Order of two Bloch levels at X in a tetragonal lattice with space group P4₁

A particle in the infinite continuum has H = −∇² + V, with

V = −0.6 C₁ + 0.6 C₂
C₁ = sin x cos z + sin y sin z
C₂ = sin(x + y) cos z − sin(x − y) sin z

The coordinates are the phases bᵢ·r of the cell's reciprocal basis, so ∇² = ∂x² + ∂y² + 0.75∂z², with energies in units of ħ²b₁²/2m. Reciprocal vectors G = (h, j, l) have integer entries, and |G|² = h² + j² + 0.75l².

At Bloch vector k = (1/2, 0, 0), sector A is even under (x, y, z) → (−x, −y, z + π). Sector B is odd under (−x, −y, z + π). Bound their lowest levels, E_A and E_B, and Δ = E_B − E_A.

Bounds are rounded outwards (lower ones down, upper ones up), and each term in a sum's upper bound is rounded up. Percentages, and bounds on Δ for this V, come from the printed numbers.

Term by term V ≥ −(0.6×2 + 0.6×2) = −2.4, and subdividing the cell proves V ≥ v = −1.4.

Sector A has symmetrized waves of kinetic energy 0.25, 1, 1, …, of which eight are needed.

function | kinetic energy t | mean square
f₁ = cos(x/2) | 0.25 | 1/2
f₂ = sin(x/2) cos z | 1 | 1/4
f₃ = sin(x/2 + y) sin z | 2 | 1/4
f₄ = sin(x/2 + y) cos z | 2 | 1/4
f₅ = sin(x/2 − y) sin z | 2 | 1/4
f₆ = sin(3x/2) cos z | 3 | 1/4
f₇ = sin(3x/2 + y) cos z | 4 | 1/4
f₈ = sin(3x/2 − y) sin z | 4 | 1/4

C₁f₁ = (1/2) f₂ + (1/2) f₃ − (1/2) f₅ + (1/2) f₆
C₂f₁ = (1/2) f₄ − (1/2) f₅ + (1/2) f₇ − (1/2) f₈
Vf₁ = −0.3 f₂ − 0.3 f₃ + 0.3 f₄ − 0.3 f₆ + 0.3 f₇ − 0.3 f₈

So f₁ has energy θ = 0.25, and squared couplings (after normalization) w₂ = 0.3²/2 = 0.045, w₃ = 0.3²/2 = 0.045, w₄ = 0.3²/2 = 0.045, w₆ = 0.3²/2 = 0.045, w₇ = 0.3²/2 = 0.045 and w₈ = 0.3²/2 = 0.045. Orthogonal to f₁, H ≥ t + v ≥ 1 − 1.4 = −0.4. By the Schur complement, any E below −0.4 with Σ w/(t + v − E) ≤ θ − E is a lower bound. At E = −0.48 the sum is 0.045/0.08 + 0.09/1.08 + 0.045/2.08 + 0.09/3.08 ≤ 0.563 + 0.084 + 0.022 + 0.030 = 0.699, and θ − E = 0.73, so E_A ≥ −0.48. Temple's inequality gives nothing from f₁, since −0.4, the bound on the sector's second level, doesn't exceed θ. V averages 0 in f₂, so f₁ + u f₂ has energy (0.25 − 0.3 u + 0.5 u²)/(1 + 0.5 u²), and u = 0.37 gives E_A ≤ 0.20.

Sector B starts at t = 0.25, 1, 1, …, of which eight are needed.

function | t | mean square
g₁ = sin(x/2) | 0.25 | 1/2
g₂ = cos(x/2) cos z | 1 | 1/4
g₃ = cos(x/2 + y) cos z | 2 | 1/4
g₄ = cos(x/2 + y) sin z | 2 | 1/4
g₅ = cos(x/2 − y) sin z | 2 | 1/4
g₆ = cos(3x/2) cos z | 3 | 1/4
g₇ = cos(3x/2 + y) cos z | 4 | 1/4
g₈ = cos(3x/2 − y) sin z | 4 | 1/4

C₁g₁ = (1/2) g₂ − (1/2) g₄ + (1/2) g₅ − (1/2) g₆
C₂g₁ = (1/2) g₃ − (1/2) g₅ − (1/2) g₇ + (1/2) g₈
Vg₁ = −0.3 g₂ + 0.3 g₃ + 0.3 g₄ − 0.6 g₅ + 0.3 g₆ − 0.3 g₇ + 0.3 g₈

Here θ = 0.25, and w₂ = 0.3²/2 = 0.045, w₃ = 0.3²/2 = 0.045, w₄ = 0.3²/2 = 0.045, w₅ = 0.6²/2 = 0.18, w₆ = 0.3²/2 = 0.045, w₇ = 0.3²/2 = 0.045 and w₈ = 0.3²/2 = 0.045. E must stay below 1 − 1.4 = −0.4. At E = −0.5 the sum is 0.045/0.1 + 0.27/1.1 + 0.045/2.1 + 0.09/3.1 ≤ 0.450 + 0.246 + 0.022 + 0.030 = 0.748, and θ − E = 0.75, so E_B ≥ −0.5. Temple fails, as −0.4 ≤ θ. V averages 0 in g₅, so g₁ + u g₅ has energy (0.25 − 0.6 u + u²)/(1 + 0.5 u²), and u = 0.32 gives E_B ≤ 0.16.

So far −0.7 ≤ Δ ≤ 0.64, which leaves the order open. Now let P project on a sector's n functions of least kinetic energy, listed above or not. Ritz's upper bound ignores the rest. Schur's lower bound keeps the couplings to them, but lowers V to −1.4 among them. Aronszajn's lowers W = V + 1.4 ≥ 0 to WP(PWP)⁻¹PW, and also bounds the second level, which Temple's inequality needs.

sector | n | Ritz (upper) | Schur | Aronszajn | Temple | (upper − best lower)/splitting | time
A | 1 | 0.25 | −0.48 | −0.44 | no bound | 860% | 4 ms
A | 3 | 0.20 | −0.34 | −0.19 | no bound | 486% | 5 ms
A | 9 | 0.146 | 0.061 | 0.071 | −0.313 | 94% | 4 ms
A | 20 | 0.1015 | 0.0932 | 0.0939 | 0.0377 | 9.5% | 7 ms
A | 47 | 0.09644 | 0.09560 | 0.09563 | 0.08340 | 1.0% | 13 ms
A | 106 | 0.095758 | 0.095738 | 0.095738 | 0.095247 | 0.025% | 36 ms
A | 239 | 0.09574014 | 0.09574008 | 0.09574008 | 0.09573740 | 7.5×10⁻⁵% | 0.2 s
B | 1 | 0.25 | −0.50 | −0.45 | no bound | 873% | 4 ms
B | 3 | 0.20 | −0.25 | −0.18 | no bound | 474% | 4 ms
B | 9 | 0.061 | −0.011 | −0.005 | −0.225 | 82% | 6 ms
B | 20 | 0.0233 | 0.0126 | 0.0135 | −0.0361 | 12% | 6 ms
B | 47 | 0.0170 | 0.0152 | 0.0153 | 0.0015 | 2.1% | 12 ms
B | 106 | 0.015549 | 0.015524 | 0.015524 | 0.015139 | 0.031% | 35 ms
B | 239 | 0.01552696 | 0.01552688 | 0.01552688 | 0.01552473 | 0.00010% | 0.2 s

Hence −0.08021326 ≤ Δ ≤ −0.08021312, and B is lower. Among all the levels at this k (uncertified), E_A is band 2 and E_B is band 1.

First-order perturbation theory gives Δ = 0, missing the splitting. Second order gives 0.25 − 0.045/0.75 − 0.09/1.75 − 0.045/2.75 − 0.09/3.75 ≈ 0.0982 for A, which is provably too high, by about 3.1% of |Δ|. For B it gives 0.25 − 0.045/0.75 − 0.27/1.75 − 0.045/2.75 − 0.09/3.75 ≈ −0.0046, which is provably too low, by about 25% of |Δ|.

With λV in place of V, the two unrounded second-order sums predict Δ ≈ −0.10286 λ².

λ | predicted | certified Δ
−1 | −0.103 | [−0.0803, −0.0802]
0.25 | −0.00643 | [−0.00633, −0.00632]
0.5 | −0.0257 | [−0.0241, −0.0240]
1 | −0.103 | [−0.0803, −0.0802]
2 | −0.411 | [−0.185, −0.184]
4 | −1.65 | [−0.245, −0.244]